Raising a lower bound one three-body moment at a time: H₅⁻ as a straight chain with spacings 2.30 and 4.60 Å in turn

H₅⁻, as a straight chain with spacings 2.30 and 4.60 Å in turn. We keep all 6 electrons, in 5 localized RHF/6-31G orbitals. Filled in the mean field: 1 = σ(H1–H2), 2 = σ(H3–H4), 3 = s(H5). Empty: 4 = σ*(H1–H2), 5 = σ*(H3–H4–H5).

Let a_p and b_p remove an up and a down electron from orbital p, and E_pq = a_p†a_q + b_p†b_q. Then H = Σ h_pq E_pq + ½ Σ (pq|rs) (E_pq E_rs − δ_qr E_ps) is defined by these rounded integrals, with h_pq = h_qp and (pq|rs) = (qp|rs) = (rs|pq). Any others are set to zero. That can drop small repulsion integrals, apart from their mean field, which we add to h. With that and the rounding, this H is only a model of the active space. Energies are in millihartree.
h11 = −957, h22 = −1011, h33 = −789, h44 = −883, h55 = −920, h12 = −1, h13 = 11, h14 = 33, h15 = 3, h23 = −2, h24 = −1, h25 = −8, h34 = −26, h35 = 53, h45 = −13
(11|11) = 399, (11|22) = 82, (11|33) = 70, (11|44) = 400, (11|55) = 76, (22|22) = 399, (22|33) = 128, (22|44) = 85, (22|55) = 384, (33|33) = 395, (33|44) = 101, (33|55) = 181, (44|44) = 422, (44|55) = 85, (55|55) = 399
(13|13) = 11, (14|14) = 180, (23|23) = 20, (25|25) = 168, (34|34) = 52, (35|35) = 82, (45|45) = 7
(11|14) = 7, (11|15) = −2, (11|23) = −7, (11|24) = −9, (11|25) = 13, (11|34) = 89, (11|35) = −8, (11|45) = 17, (22|13) = −4, (22|14) = −14, (22|23) = 2, (22|24) = 9, (22|25) = 16, (22|34) = −8, (22|35) = −99, (22|45) = 17, (33|14) = −6, (33|23) = 2, (33|24) = 2, (33|25) = −20, (33|34) = −94, (33|35) = 106, (33|45) = −36, (44|13) = −3, (44|14) = −6, (44|15) = −2, (44|23) = −7, (44|24) = −9, (44|25) = 11, (44|34) = 84, (44|35) = 3, (44|45) = 14, (55|13) = −3, (55|14) = −12, (55|23) = 11, (55|24) = 8, (55|25) = −13, (55|34) = −25, (55|35) = −80, (55|45) = 10
(12|14) = −5, (13|14) = 45, (13|15) = 2, (13|35) = 2, (14|15) = 7, (14|25) = −4, (14|35) = 2, (14|45) = −2, (23|24) = −3, (23|25) = −57, (23|35) = −5, (24|25) = 10, (24|34) = −3, (25|34) = 7, (25|35) = 2, (25|45) = 6, (34|35) = −35, (34|45) = 16, (35|45) = −21

E₀ is the lowest energy of this finite-basis H for N↑ = 3 up and N↓ = 3 down electrons. Write u_p = a_p†a_p and d_p = b_p†b_p for the occupations. ⟨H⟩ is linear in the moments, the expectation values of normal-ordered products, which make up the reduced density matrices (RDMs). As H is real, we can take the state to be real, so that a product and its adjoint have the same moment. We also average every state over exchanging up and down, so that ⟨d1⟩ = ⟨u1⟩ and so on. Minimizing ⟨H⟩ over all values of the moments that meet a chosen set of necessary conditions is a semidefinite program, and gives a lower bound (the variational 2-RDM method, or bootstrap).

The N-representability conditions that we impose are:
- Sum rules: ⟨(N↑ − 3)X⟩ = ⟨(N↓ − 3)X⟩ = 0, where X is 1, a_p†a_q or b_p†b_q.
- Products of occupations have the moments of some probability distribution over determinants. Any other moment has the box bounds ±0.5.
- The square O†O has ⟨O†O⟩ ≥ 0 for every real combination O of the operators in a chosen basis, so that their moment matrix ⟨A†B⟩ is positive semidefinite. It has a block for each way of changing N↑ and N↓, up to exchanging them: a†a (with b†b and 1), a†b, aa, ba, a†a†, a†b†, a and a†. Complete blocks give the P (pair), Q (hole pair) and G (particle–hole) conditions.

This H is small enough to diagonalize, so we do that first. To make a trial state, we take the main kets of the exact lowest state, and optimize and round their amplitudes. This trial state, which we don't normalize, gives an upper bound. In its kets, pq creates the singlet pair a_p†b_q† + a_q†b_p†, and pp creates a_p†b_p†.
ψ = 50|11 22 33⟩ − 27|22 33 44⟩ − 22|11 33 55⟩ + 12|33 44 55⟩ − 10|11 22 55⟩ + 6|11 22 45⟩ + 5|22 44 55⟩ − 4|11 22 35⟩ − 4|11 22 44⟩ + 3|22 35 44⟩ − 2|11 33 45⟩ + 2|11 44 55⟩ − 2|22 33 45⟩ − |11 25 33⟩ − |11 34 55⟩ + |22 34 55⟩
Its energy is U ≈ −3464.422, and its correlation energy, counted from its first ket, is 201. The orbitals hold 1.55, 1.69, 1.88, 0.47 and 0.40 electrons, each rounded separately. By the gap we mean U minus the lower bound, and by a gain or loss a rise or fall of the lower bound.

Let T be a product that moves one or two electrons, and let Π project on a pattern of occupations of some spin orbitals that T leaves alone, its spectators. The Cauchy–Schwarz inequality gives |⟨ΠT⟩| ≤ √(⟨ΠT†T⟩⟨ΠTT†⟩), which is the condition from a 2×2 moment matrix. For T = a1†a2, say, T†T = u2(1 − u1) and TT† = u1(1 − u2). So the right side has the probabilities of the determinants that ΠT acts on and leads to, and our distribution gives both. With one spectator for a T that moves two electrons, or two for a T that moves one, the left sides for all the patterns share a single new three-body moment z: the average of T times the spectators' occupations. Each confines z to an interval, and if the intervals don't meet, the minimizer is ruled out.

We start with these operators in the basis:
Complete blocks: aa, ba, a†a†, a†b†
The bound is then −3587.5.

At each step we add one three-body moment with its inequalities. A candidate's conflict is the highest lower end of its intervals minus the lowest upper end, which is never positive in a true state. We work it out for every new moment whose patterns can all occur. Where it is positive, we shortlist the moments with the largest conflicts, the best by a cheap score that uses ψ, and a few at random. We try each candidate by solving again, and keep the best. Those that we show or work through are picked afterwards: the winner, and a random sample of the others. Choices are made before rounding, and ties or very near ties are broken arbitrarily. Gains, losses and computed bounds follow from the rounded gaps, so a very small gain or loss shows as zero. Moments, matrix entries, weights and other diagnostics are each rounded from unrounded values, so they can disagree in the last digits, or show as zero when small. Numbers are computed in floating point unless they are called proved. Proved bounds are rounded outwards, and the windows between them come from the printed numbers, as do percentages. By the minimizer we mean the optimal moments, taken near their analytic centre if they aren't unique.

Step 1. The gap is 123.1. We try 15 candidates, and show 7.
The off-diagonal moments that lower the minimizer's energy most, relative to ψ, are ⟨d4a3†a4⟩ = −0.25 (0.00 in ψ; coefficient 336 in ⟨H⟩, counting every term with this moment), ⟨d3a3†a4⟩ = 0.19 (0.01 in ψ; coefficient −376 in ⟨H⟩), ⟨d2a3†a5⟩ = 0.09 (−0.05 in ψ; coefficient −396 in ⟨H⟩) and ⟨d1a3†a4⟩ = −0.09 (0.00 in ψ; coefficient 356 in ⟨H⟩).
The minimizer's likeliest determinants, leaving out mirror images, have these probabilities (and in ψ): u1u2u3d1d2d3 0.15 (0.60), u1u2u4d2d3d5 0.11 (0.0000), u1u2u3d2d4d5 0.068 (0.0000), u1u3u4d2d4d5 0.055 (0.0000), u1u2u4d2d4d5 0.053 (0.0000), u1u2u3d1d3d5 0.043 (0.0002), u1u2u5d1d4d5 0.038 (0.0000).
(a) Take T = a3†a4 and z = ⟨u1d4T⟩. The minimizer has ⟨T⟩ = 0.01 (0.002 in ψ; coefficient −104 in ⟨H⟩), ⟨u1T⟩ = −0.13 (0.00 in ψ; coefficient 176 in ⟨H⟩) and ⟨d4T⟩ = −0.25 (0.00 in ψ; coefficient 336 in ⟨H⟩).
For u1 = 1 and d4 = 1, |z| ≤ √(0.053 × 0.085) = 0.07.
For u1 = 1 and d4 = 0, |⟨u1T⟩ − z| ≤ √(0.169 × 0.26) = 0.21, so −0.34 ≤ z ≤ 0.08.
For u1 = 0 and d4 = 1, |⟨d4T⟩ − z| ≤ √(0.11 × 0.11) = 0.11, so −0.36 ≤ z ≤ −0.14.
For u1 = 0 and d4 = 0, |⟨T⟩ − ⟨u1T⟩ − ⟨d4T⟩ + z| ≤ √(0.068 × 0) = 0.00, so −0.39 ≤ z ≤ −0.39.
The conflict is 0.32, and adding z gains 9.4.
(b) Take T = a3†a4 and z = ⟨u5d3T⟩. The minimizer has ⟨T⟩ = 0.01 (0.002 in ψ; coefficient −104 in ⟨H⟩), ⟨d3T⟩ = 0.19 (0.01 in ψ; coefficient −376 in ⟨H⟩) and ⟨u5T⟩ = 0.20 (0.01 in ψ; coefficient −16 in ⟨H⟩).
For u5 = 1 and d3 = 1, |z| ≤ √(0.14 × 0.043) = 0.08.
For u5 = 1 and d3 = 0, |⟨u5T⟩ − z| ≤ √(0.091 × 0.15) = 0.12, so 0.08 ≤ z ≤ 0.32.
For u5 = 0 and d3 = 1, |⟨d3T⟩ − z| ≤ √(0.113 × 0.19) = 0.15, so 0.04 ≤ z ≤ 0.34.
For u5 = 0 and d3 = 0, |⟨T⟩ − ⟨d3T⟩ − ⟨u5T⟩ + z| ≤ √(0.053 × 0.068) = 0.06, so 0.32 ≤ z ≤ 0.44.
The conflict is 0.24, and adding z gains 3.1.
Other candidates:
T | spectators | conflict | gain
a3†a4 | u1, d5 | 0.30 | 0.8
a3†a4 | u5, d4 | 0.29 | 4.6
a3†a4 | d3, d5 | 0.19 | 1.3
a3†a5 | u4, d2 | 0.13 | 0.6
a1†b2†b3a3 | u2 | 0.027 | 0.0
We keep T = a3†a4 with spectators u1 and d4.

Step 2. The gap is 113.7. We try 19 candidates, and show 10.
(a) Take T = a2†a5 and z = ⟨u3d4T⟩. The minimizer has ⟨T⟩ = 0.01 (−0.007 in ψ; coefficient −32 in ⟨H⟩), ⟨u3T⟩ = 0.15 (−0.01 in ψ; coefficient −60 in ⟨H⟩) and ⟨d4T⟩ = −0.27 (0.00 in ψ; coefficient 44 in ⟨H⟩).
For u3 = 1 and d4 = 1, |z| ≤ √(0.15 × 0.118) = 0.13.
For u3 = 1 and d4 = 0, |⟨u3T⟩ − z| ≤ √(0.023 × 0.069) = 0.04, so 0.11 ≤ z ≤ 0.19.
For u3 = 0 and d4 = 1, |⟨d4T⟩ − z| ≤ √(0.028 × 0.010) = 0.02, so −0.29 ≤ z ≤ −0.25.
For u3 = 0 and d4 = 0, |⟨T⟩ − ⟨u3T⟩ − ⟨d4T⟩ + z| ≤ √(0.073 × 0.19) = 0.12, so −0.25 ≤ z ≤ −0.01.
The conflict is 0.36, and adding z gains 10.8.
(b) Take T = a3†a5 and z = ⟨u2d5T⟩. The minimizer has ⟨T⟩ = 0.002 (−0.05 in ψ; coefficient 212 in ⟨H⟩), ⟨u2T⟩ = 0.118 (−0.05 in ψ; coefficient −168 in ⟨H⟩) and ⟨d5T⟩ = 0.116 (0.01 in ψ; coefficient −320 in ⟨H⟩).
For u2 = 1 and d5 = 1, |z| ≤ √(0.053 × 0.0294) = 0.039.
For u2 = 1 and d5 = 0, |⟨u2T⟩ − z| ≤ √(0.1358 × 0.157) = 0.146, so −0.028 ≤ z ≤ 0.264.
For u2 = 0 and d5 = 1, |⟨d5T⟩ − z| ≤ √(0.0758 × 0.132) = 0.100, so 0.016 ≤ z ≤ 0.216.
For u2 = 0 and d5 = 0, |⟨T⟩ − ⟨u2T⟩ − ⟨d5T⟩ + z| ≤ √(0.025 × 0) = 0.000, so 0.232 ≤ z ≤ 0.232.
The conflict is 0.193, and adding z gains 5.9.
Other candidates:
T | spectators | conflict | gain
a2†a5 | u4, d4 | 0.36 | 9.8
a3†a5 | u2, d2 | 0.29 | 3.7
a3†a5 | u2, d4 | 0.33 | 6.5
a3†a5 | d2, d4 | 0.29 | 2.2
a3†a5 | d2, d5 | 0.23 | 10.5
a3†a5 | d3, d4 | 0.24 | 3.7
a1†b2†b1a4 | d5 | 0.028 | 0.1
a1†b4†b5a3 | u4 | 0.018 | 0.0
We keep T = a2†a5 with spectators u3 and d4.

Step 3. The gap is 102.9. We try 18 candidates, and show 6.
Off the diagonal, the energy is lowered most by ⟨d1a3†a4⟩ = −0.16 (0.00 in ψ; coefficient 356 in ⟨H⟩), ⟨d2a3†a5⟩ = 0.08 (−0.05 in ψ; coefficient −396 in ⟨H⟩), ⟨a1†b4†b1a4⟩ = −0.14 (0.00 in ψ; coefficient 360 in ⟨H⟩) and ⟨d5a3†a5⟩ = 0.16 (0.01 in ψ; coefficient −320 in ⟨H⟩).
(a) Take T = a3†a4 and z = ⟨d1d5T⟩. The minimizer has ⟨T⟩ = −0.011 (0.002 in ψ; coefficient −104 in ⟨H⟩), ⟨d1T⟩ = −0.157 (0.00 in ψ; coefficient 356 in ⟨H⟩) and ⟨d5T⟩ = 0.173 (0.00 in ψ; coefficient −100 in ⟨H⟩).
For d1 = 1 and d5 = 1, |z| ≤ √(0.0618 × 0.126) = 0.088.
For d1 = 1 and d5 = 0, |⟨d1T⟩ − z| ≤ √(0.1135 × 0.186) = 0.145, so −0.302 ≤ z ≤ −0.012.
For d1 = 0 and d5 = 1, |⟨d5T⟩ − z| ≤ √(0.086 × 0) = 0.000, so 0.173 ≤ z ≤ 0.173.
For d1 = 0 and d5 = 0, |⟨T⟩ − ⟨d1T⟩ − ⟨d5T⟩ + z| ≤ √(0.0138 × 0.078) = 0.033, so −0.006 ≤ z ≤ 0.060.
The conflict is 0.185, and adding z gains 0.6.
(b) Take T = a3†a4 and z = ⟨d2d5T⟩. The minimizer has ⟨T⟩ = −0.011 (0.002 in ψ; coefficient −104 in ⟨H⟩), ⟨d2T⟩ = 0.000 (−0.003 in ψ; coefficient −32 in ⟨H⟩) and ⟨d5T⟩ = 0.173 (0.00 in ψ; coefficient −100 in ⟨H⟩).
For d2 = 1 and d5 = 1, |z| ≤ √(0.084 × 0) = 0.000.
For d2 = 1 and d5 = 0, |⟨d2T⟩ − z| ≤ √(0.1273 × 0.264) = 0.183, so −0.183 ≤ z ≤ 0.183.
For d2 = 0 and d5 = 1, |⟨d5T⟩ − z| ≤ √(0.0633 × 0.126) = 0.089, so 0.084 ≤ z ≤ 0.262.
For d2 = 0 and d5 = 0, |⟨T⟩ − ⟨d2T⟩ − ⟨d5T⟩ + z| ≤ √(0 × 0.00063) = 0.000, so 0.184 ≤ z ≤ 0.184.
The conflict is 0.184, and adding z gains 2.8.
Other candidates:
T | spectators | conflict | gain
a2†a4 | d4, d5 | 0.15 | 0.5
a3†a5 | u4, d5 | 0.13 | 0.6
a3†a5 | d2, d4 | 0.090 | 0.0
a3†a5 | d2, d5 | 0.18 | 5.9
We keep T = a3†a5 with spectators d2 and d5.

Step 4. The gap is 97.0. We try 16 candidates, and show 9.
The minimizer's likeliest determinants, leaving out mirror images, have these probabilities (and in ψ): u1u2u5d2d3d4 0.17 (0.0000), u1u2u3d1d2d4 0.088 (0.0000), u1u3u5d1d3d5 0.075 (0.12), u1u2u5d1d3d4 0.049 (0.0000), u1u2u3d2d3d4 0.038 (0.0000), u1u4u5d2d4d5 0.022 (0.0000), u1u2u4d2d3d4 0.019 (0.0000).
(a) Take T = a3†a5 and z = ⟨u4d4T⟩. The minimizer has ⟨T⟩ = −0.007 (−0.05 in ψ; coefficient 212 in ⟨H⟩), ⟨u4T⟩ = −0.119 (−0.02 in ψ; coefficient −52 in ⟨H⟩) and ⟨d4T⟩ = −0.078 (−0.02 in ψ; coefficient 12 in ⟨H⟩).
For u4 = 1 and d4 = 1, |z| ≤ √(0.051 × 0.0247) = 0.035.
For u4 = 1 and d4 = 0, |⟨u4T⟩ − z| ≤ √(0.0164 × 0.275) = 0.067, so −0.186 ≤ z ≤ −0.052.
For u4 = 0 and d4 = 1, |⟨d4T⟩ − z| ≤ √(0.215 × 0.1488) = 0.179, so −0.257 ≤ z ≤ 0.101.
For u4 = 0 and d4 = 0, |⟨T⟩ − ⟨u4T⟩ − ⟨d4T⟩ + z| ≤ √(0 × 0.0059) = 0.000, so −0.190 ≤ z ≤ −0.190.
The conflict is 0.155, and adding z gains 0.7.
(b) Take T = a3†b5†b4a5 and z = ⟨u4T⟩. The minimizer has ⟨T⟩ = −0.267 (−0.01 in ψ; coefficient −84 in ⟨H⟩).
For u4 = 1, |z| ≤ √(0.0065 × 0.232) = 0.039.
For u4 = 0, |⟨T⟩ − z| ≤ √(0.215 × 0.0059) = 0.036, so −0.303 ≤ z ≤ −0.231.
The conflict is 0.192, and adding z gains 0.8.
Other candidates:
T | spectators | conflict | gain
a3†a4 | u5, d1 | 0.22 | 3.3
a3†a4 | d1, d4 | 0.24 | 6.3
a3†a4 | d2, d5 | 0.29 | 5.2
a1†b1†b3a3 | u5 | 0.013 | 0.2
a2†b2†b5a4 | u5 | 0.036 | 0.0
a1†b5†b3a4 | u3 | 0.073 | 0.4
a3†b5†b3a5 | u4 | 0.25 | 1.4
We keep T = a3†a4 with spectators d1 and d4.

Step 5. The gap is 90.7. We try 17 candidates, and show 7.
Off the diagonal, the energy is lowered most by ⟨a3†b5†b3a5⟩ = −0.28 (0.01 in ψ; coefficient 164 in ⟨H⟩), ⟨d2a3†a5⟩ = 0.04 (−0.05 in ψ; coefficient −396 in ⟨H⟩), ⟨d3a4†a5⟩ = 0.25 (0.02 in ψ; coefficient −144 in ⟨H⟩) and ⟨a3†b4†b3a4⟩ = −0.21 (0.00 in ψ; coefficient 104 in ⟨H⟩).
(a) Take T = a4†a5 and z = ⟨u3d5T⟩. The minimizer has ⟨T⟩ = 0.012 (0.003 in ψ; coefficient −52 in ⟨H⟩), ⟨u3T⟩ = 0.134 (0.02 in ψ; coefficient −4 in ⟨H⟩) and ⟨d5T⟩ = −0.108 (0.00 in ψ; coefficient 40 in ⟨H⟩).
For u3 = 1 and d5 = 1, |z| ≤ √(0.0959 × 0.128) = 0.111.
For u3 = 1 and d5 = 0, |⟨u3T⟩ − z| ≤ √(0.061 × 0.0421) = 0.051, so 0.083 ≤ z ≤ 0.185.
For u3 = 0 and d5 = 1, |⟨d5T⟩ − z| ≤ √(0 × 0.022) = 0.000, so −0.108 ≤ z ≤ −0.108.
For u3 = 0 and d5 = 0, |⟨T⟩ − ⟨u3T⟩ − ⟨d5T⟩ + z| ≤ √(0.1148 × 0.123) = 0.119, so −0.105 ≤ z ≤ 0.133.
The conflict is 0.191, and adding z gains 2.4.
(b) Take T = a3†b4†b3a5 and z = ⟨u2T⟩. The minimizer has ⟨T⟩ = −0.244 (0.00 in ψ; coefficient −140 in ⟨H⟩).
For u2 = 1, |z| ≤ √(0.0665 × 0.173) = 0.107.
For u2 = 0, |⟨T⟩ − z| ≤ √(0.038 × 0) = 0.000, so −0.244 ≤ z ≤ −0.244.
The conflict is 0.137, and adding z gains 3.5.
Other candidates:
T | spectators | conflict | gain
a2†a3 | u5, d4 | 0.22 | 4.7
a4†a5 | u2, d3 | 0.25 | 7.2
a4†a5 | u2, d5 | 0.18 | 2.3
a4†a5 | d1, d3 | 0.21 | 6.1
a4†b4†b5a5 | u2 | 0.089 | 1.1
We keep T = a4†a5 with spectators u2 and d3.

Step 6. The gap is 83.5. We try 20 candidates, and show 10.
(a) Take T = a3†a5 and z = ⟨u2d5T⟩. The minimizer has ⟨T⟩ = −0.030 (−0.055 in ψ; coefficient 212 in ⟨H⟩), ⟨u2T⟩ = 0.074 (−0.05 in ψ; coefficient −168 in ⟨H⟩) and ⟨d5T⟩ = 0.081 (0.01 in ψ; coefficient −320 in ⟨H⟩).
For u2 = 1 and d5 = 1, |z| ≤ √(0.0273 × 0.070) = 0.044.
For u2 = 1 and d5 = 0, |⟨u2T⟩ − z| ≤ √(0.1526 × 0.274) = 0.204, so −0.130 ≤ z ≤ 0.278.
For u2 = 0 and d5 = 1, |⟨d5T⟩ − z| ≤ √(0.0703 × 0.110) = 0.088, so −0.007 ≤ z ≤ 0.169.
For u2 = 0 and d5 = 0, |⟨T⟩ − ⟨u2T⟩ − ⟨d5T⟩ + z| ≤ √(0.017 × 0.018) = 0.017, so 0.168 ≤ z ≤ 0.202.
The conflict is 0.124, and adding z gains 4.6.
(b) Take T = a3†b3†b5a5 and z = ⟨u1T⟩. The minimizer has ⟨T⟩ = −0.183 (−0.153 in ψ; coefficient 164 in ⟨H⟩).
For u1 = 1, |z| ≤ √(0.0273 × 0.164) = 0.067.
For u1 = 0, |⟨T⟩ − z| ≤ √(0.0273 × 0.032) = 0.030, so −0.213 ≤ z ≤ −0.153.
The conflict is 0.086, and adding z gains 1.9.
Other candidates:
T | spectators | conflict | gain
a1†a3 | d4, d5 | 0.11 | 0.3
a2†a3 | u4, d2 | 0.14 | 1.9
a2†a3 | u4, d4 | 0.19 | 2.0
a2†a3 | u5, d4 | 0.19 | 2.6
a2†a4 | d4, d5 | 0.15 | 0.6
a3†a5 | u2, d1 | 0.086 | 1.1
a3†a5 | u4, d3 | 0.084 | 0.4
a1†b4†b5a2 | u3 | 0.027 | 0.3
We keep T = a3†a5 with spectators u2 and d5.

Step 7. The gap is 78.9. We try 20 candidates, and show 7.
Off the diagonal, the energy is lowered most by ⟨a3†b5†b3a5⟩ = −0.24 (0.01 in ψ; coefficient 164 in ⟨H⟩), ⟨d2a3†a5⟩ = 0.04 (−0.05 in ψ; coefficient −396 in ⟨H⟩), ⟨d1a3†a4⟩ = −0.07 (0.00 in ψ; coefficient 356 in ⟨H⟩) and ⟨a2†b5†b2a5⟩ = −0.07 (0.00 in ψ; coefficient 336 in ⟨H⟩).
The minimizer's likeliest determinants, leaving out mirror images, have these probabilities (and in ψ): u1u2u3d1d2d4 0.090 (0.0000), u1u3u5d1d3d5 0.062 (0.12), u1u2u3d1d2d5 0.054 (0.0039), u1u2u3d1d4d5 0.038 (0.0000), u1u4u5d2d4d5 0.036 (0.0000), u1u2u5d1d3d4 0.032 (0.0000), u1u2u4d2d3d5 0.031 (0.0000).
(a) Take T = a1†a3 and z = ⟨d4d5T⟩. The minimizer has ⟨T⟩ = 0.017 (0.000 in ψ; coefficient 44 in ⟨H⟩), ⟨d4T⟩ = −0.074 (0.00 in ψ; coefficient −12 in ⟨H⟩) and ⟨d5T⟩ = 0.148 (0.00 in ψ; coefficient −12 in ⟨H⟩).
For d4 = 1 and d5 = 1, |z| ≤ √(0.0263 × 0.050) = 0.036.
For d4 = 1 and d5 = 0, |⟨d4T⟩ − z| ≤ √(0.061 × 0.0321) = 0.044, so −0.118 ≤ z ≤ −0.030.
For d4 = 0 and d5 = 1, |⟨d5T⟩ − z| ≤ √(0 × 0.053) = 0.000, so 0.148 ≤ z ≤ 0.148.
For d4 = 0 and d5 = 0, |⟨T⟩ − ⟨d4T⟩ − ⟨d5T⟩ + z| ≤ √(0.0377 × 0.182) = 0.083, so −0.026 ≤ z ≤ 0.140.
The conflict is 0.178, and adding z gains 0.6.
(b) Take T = a3†b5†b3a5 and z = ⟨u4T⟩. The minimizer has ⟨T⟩ = −0.239 (0.01 in ψ; coefficient 164 in ⟨H⟩).
For u4 = 1, |z| ≤ √(0.089 × 0.0580) = 0.072.
For u4 = 0, |⟨T⟩ − z| ≤ √(0.0854 × 0.117) = 0.100, so −0.339 ≤ z ≤ −0.139.
The conflict is 0.067, and adding z gains 0.6.
Other candidates:
T | spectators | conflict | gain
a1†a3 | u5, d5 | 0.12 | 0.5
a1†a3 | d3, d5 | 0.13 | 0.6
a2†a3 | d1, d4 | 0.15 | 4.1
a3†a5 | u4, d1 | 0.11 | 0.7
a3†b3†b5a5 | u2 | 0.069 | 1.3
We keep T = a2†a3 with spectators d1 and d4.

Step 8. The gap is 74.8. We try 19 candidates, and show 7.
Take T = a3†b5†b3a5 and z = ⟨u2T⟩. The minimizer has ⟨T⟩ = −0.211 (0.01 in ψ; coefficient 164 in ⟨H⟩).
For u2 = 1, |z| ≤ √(0.131 × 0.131) = 0.131.
For u2 = 0, |⟨T⟩ − z| ≤ √(0.0065 × 0.0068) = 0.007, so −0.218 ≤ z ≤ −0.204.
The conflict is 0.073, and adding z gains 0.7.
Other candidates:
T | spectators | conflict | gain
a1†a3 | d4, d5 | 0.15 | 0.4
a2†a4 | u5, d4 | 0.14 | 1.0
a2†a4 | u5, d5 | 0.15 | 1.3
a2†a4 | d4, d5 | 0.16 | 1.0
a2†a5 | u3, d1 | 0.13 | 2.0
a1†b3†b1a4 | u5 | 0.072 | 0.8
We keep T = a2†a5 with spectators u3 and d1.

Step 9. The gap is 72.8. We try 19 candidates, and show 7.
Off the diagonal, the energy is lowered most by ⟨a3†b5†b3a5⟩ = −0.22 (0.01 in ψ; coefficient 164 in ⟨H⟩), ⟨d2a3†a5⟩ = 0.03 (−0.05 in ψ; coefficient −396 in ⟨H⟩), ⟨a1†b4†b1a4⟩ = −0.07 (0.00 in ψ; coefficient 360 in ⟨H⟩) and ⟨d1a3†a4⟩ = −0.07 (0.00 in ψ; coefficient 356 in ⟨H⟩).
(a) Take T = a1†b4†b5a4 and z = ⟨d2T⟩. The minimizer has ⟨T⟩ = 0.112 (0.00 in ψ; coefficient −8 in ⟨H⟩).
For d2 = 1, |z| ≤ √(0 × 0.14) = 0.000.
For d2 = 0, |⟨T⟩ − z| ≤ √(0.0197 × 0.027) = 0.023, so 0.089 ≤ z ≤ 0.135.
The conflict is 0.089, and adding z gains 0.6.
(b) Take T = a3†b4†b3a4 and z = ⟨u1T⟩. The minimizer has ⟨T⟩ = −0.2221 (0.00 in ψ; coefficient 104 in ⟨H⟩).
For u1 = 1, |z| ≤ √(0.1807 × 0.1778) = 0.1792.
For u1 = 0, |⟨T⟩ − z| ≤ √(0.03305 × 0.0359) = 0.0344, so −0.2565 ≤ z ≤ −0.1877.
The conflict is 0.0085, and adding z gains 0.0.
Other candidates:
T | spectators | conflict | gain
a2†a4 | d4, d5 | 0.18 | 0.9
a1†b3†b1a4 | d2 | 0.046 | 0.6
a3†b3†b5a5 | u4 | 0.084 | 1.3
a3†b5†b3a5 | u2 | 0.082 | 0.8
a3†b5†b3a5 | u4 | 0.088 | 0.9
We keep T = a3†b3†b5a5 with spectator u4.

Step 10. The gap is 71.5. We try 18 candidates, and show 7.
The minimizer's likeliest determinants, leaving out mirror images, have these probabilities (and in ψ): u1u2u3d1d2d3 0.10 (0.60), u1u2u3d1d2d4 0.054 (0.0000), u1u3u5d1d3d5 0.051 (0.12), u1u2u3d1d2d5 0.047 (0.0039), u1u2u4d2d3d5 0.038 (0.0000), u1u2u3d2d3d4 0.036 (0.0000), u1u2u3d1d4d5 0.035 (0.0000).
(a) Take T = a2†a4 and z = ⟨d3d5T⟩. The minimizer has ⟨T⟩ = −0.010 (0.000 in ψ; coefficient −4 in ⟨H⟩), ⟨d3T⟩ = −0.022 (0.000 in ψ; coefficient 8 in ⟨H⟩) and ⟨d5T⟩ = −0.124 (0.00 in ψ; coefficient 32 in ⟨H⟩).
For d3 = 1 and d5 = 1, |z| ≤ √(0.046 × 0.0041) = 0.014.
For d3 = 1 and d5 = 0, |⟨d3T⟩ − z| ≤ √(0.0463 × 0.258) = 0.109, so −0.131 ≤ z ≤ 0.087.
For d3 = 0 and d5 = 1, |⟨d5T⟩ − z| ≤ √(0.0492 × 0.119) = 0.077, so −0.201 ≤ z ≤ −0.047.
For d3 = 0 and d5 = 0, |⟨T⟩ − ⟨d3T⟩ − ⟨d5T⟩ + z| ≤ √(0 × 0.091) = 0.000, so −0.136 ≤ z ≤ −0.136.
The conflict is 0.122, and adding z gains 0.8.
(b) Take T = a1†b3†b1a4 and z = ⟨d2T⟩. The minimizer has ⟨T⟩ = 0.063 (0.00 in ψ; coefficient 180 in ⟨H⟩).
For d2 = 1, |z| ≤ √(0 × 0.043) = 0.000.
For d2 = 0, |⟨T⟩ − z| ≤ √(0.020 × 0.0092) = 0.014, so 0.049 ≤ z ≤ 0.077.
The conflict is 0.049, and adding z gains 0.7.
Other candidates:
T | spectators | conflict | gain
a2†a4 | d4, d5 | 0.16 | 0.9
a4†a5 | u3, d4 | 0.10 | 0.6
a1†b3†b1a4 | u3 | 0.063 | 0.7
a1†b3†b1a4 | d5 | 0.047 | 0.7
a3†b5†b3a5 | u1 | 0.047 | 0.3
We keep T = a2†a4 with spectators d4 and d5.

With 10 three-body moments, the bound is −3535.0 and the gap is 70.6. We stop here to keep the program small. This is what each of the earlier moments is now worth:
T | spectators | gain when added | loss if removed now
a3†a4 | u1, d4 | 9.4 | 13.8
a2†a5 | u3, d4 | 10.8 | 6.6
a3†a5 | d2, d5 | 5.9 | 14.7
a3†a4 | d1, d4 | 6.3 | 20.9
a4†a5 | u2, d3 | 7.2 | 6.6
a3†a5 | u2, d5 | 4.6 | 5.3
a2†a3 | d1, d4 | 4.1 | 5.1
a2†a5 | u3, d1 | 2.0 | 1.9
a3†b3†b5a5 | u4 | 1.3 | 1.3
For comparison, complete P, Q and G conditions with our distribution over determinants but none of these inequalities would leave a gap of 38.3. Adding the T1 and T2 conditions as well, ⟨O†O + OO†⟩ ≥ 0 for every cubic O, would leave 1.593.

The sum-of-squares certificate for the conditions that we chose, rounded to rational numbers and verified in exact arithmetic, proves E₀ ≥ −3535.1.

With the trial state, we have proved −3535.1 ≤ E₀ ≤ −3464.4, a window of 70.7, or 35% of ψ's correlation energy. Our earlier diagonalization gave E₀ ≈ −3465.9, so the lower bound is off by 69.2 and the upper by 1.5.